A Landau-level droplet of seven spin-polarized fermions at L = 31 with Gaussian repulsion: bounds from smaller clusters

Seven spin-polarized fermions in the plane are restricted to one Landau level, with orbitals of angular momentum 0, 1, 2, … and total angular momentum L = 31, which leaves 38 states. A pair of relative angular momentum m (odd) has the energy V_m = (1/2)^m, as for a Gaussian potential in the lowest level. Bound the least interaction energy E.

Bounds are rounded outwards (lower ones down, upper ones up), the certificate's constant down, and the first term of each S(x) up. Gaps come from the printed numbers.

The energy is Σ V_m n_m, where n_m ≥ 0 is the mean number of pairs with that m, so conditions on the n_m bound it from below. The m of the 21 pairs sum to 7/2 times the part of L that isn't in the centre of mass, so Σ m n_m ≤ 7·31/2 = 108.5, a mean m ≤ 31/6. The optimum, on the convex hull of V_m, is n₅ = 19.25 and n₇ = 1.75, with V₅ = 1/32 and V₇ = 1/128, so E ≥ 19.25·(1/32) + 1.75·(1/128) → 0.61.

The guiding-centre structure factor at wave number √x is a mean square. Averaged over directions, that says S(x) = 3.5 exp(x/2) + Σ n_m L_m(x) ≥ 0, with Laguerre's L_m. With the first term rounded up, that optimum has S(0.7) ≈ 4.97 + 19.25·(−0.573) + 1.75·(−0.434) ≈ −6.8. Imposing it at 19 points up to x = 5 gives 2.43, at n₁ ≈ 1.74, n₃ ≈ 12.45, n₉ ≈ 2.75 and n₁₁ ≈ 4.06 (rounded afterwards). The rounded certificate is V_m ≥ 0.4659 − 0.0496 m + 0.0744 L_m(0.7) + 0.306 L_m(0.8) for m = 1, 3, …, 31, so E ≥ 21·0.4659 − 0.0496·108.5 − 0.0744·4.97 − 0.306·5.23 ≥ 2.43.

Clusters give another bound. Let e_k(M) be the least energy of k particles with angular momentum M. Any k of the seven have the same energy per pair as the whole, and a mean internal M ≤ 31(k − 1)/6, so the lower convex hull of e_k over all M ≤ 31 bounds that energy. Only M near the mean are listed, but the hull also takes in the others, bounded by diagonalization or by the hull for k − 1.
k = 3, mean M ≤ 31/3: for M = 6 to 15, e₃ ≥ 0.5332, 0.5332, 0.531, 0.2111, 0.2111, 0.2111, 0.0885, 0.0885, 0.0885, 0.0354. The hull rests on M = 9 and 12, so E ≥ (21/3)·[(5/9)·0.2111 + (4/9)·0.0885] ≥ 1.09.
k = 4, mean M ≤ 31/2: for M = 11 to 20, e₄ ≥ 1.1341, 0.9858, 0.9373, 0.6183, 0.6183, 0.6068, 0.592, 0.3196, 0.3196, 0.3109. The hull rests on M = 14 and 18, so E ≥ (21/6)·[(5/8)·0.6183 + (3/8)·0.3196] ≥ 1.77.
k = 5, mean M ≤ 62/3: for M = 16 to 25, e₅ ≥ 1.8638, 1.7622, 1.4661, 1.4661, 1.2033, 1.2033, 1.0377, 1.0377, 1.0081, 0.7468. The hull rests on M = 20 and 25, so E ≥ (21/10)·[(13/15)·1.2033 + (2/15)·0.7468] ≥ 2.39.
k = 6, mean M ≤ 155/6: for M = 21 to 30, e₆ ≥ 2.6838, 2.6838, 2.5293, 2.3624, 2.0822, 2.0822, 1.9094, 1.9094, 1.7652, 1.5104. The hull rests on M = 25 and 30, so E ≥ (21/15)·[(5/6)·2.0822 + (1/6)·1.5104] ≥ 2.78.

From above, the best single configuration, in the orbitals 0, 1, 4, 5, 6, 7, 8, has n₁, n₃, …, n₁₅ ≈ 5.45, 4.89, 3.80, 2.10, 1.64, 1.71, 1.02, 0.39 and, from all its unrounded n_m, E ≤ 3.48. Diagonalization gives 4.72, 5.24, 4.26, 2.46, 1.52, 1.23, 0.88, 0.46 and E ≤ 3.18.
bound | largest matrix | E ≥ | gap/3.18 | time
pairs | 1 | 0.61 | 81% | –
pairs and S(x) | 1 | 2.43 | 24% | 8 ms
k = 3 | 19 | 1.09 | 66% | 10 ms
k = 4 | 47 | 1.77 | 44% | 10 ms
k = 5 | 221 | 2.39 | 25% | 50 ms
k = 6 | 136 | 2.78 | 13% | 30 ms

For L = 28 to 33, the best of these methods, rerun at each L, put E in [3.26, 3.58], [3.09, 3.58], [2.91, 3.45], [2.78, 3.18], [2.64, 3.05], [2.51, 2.81].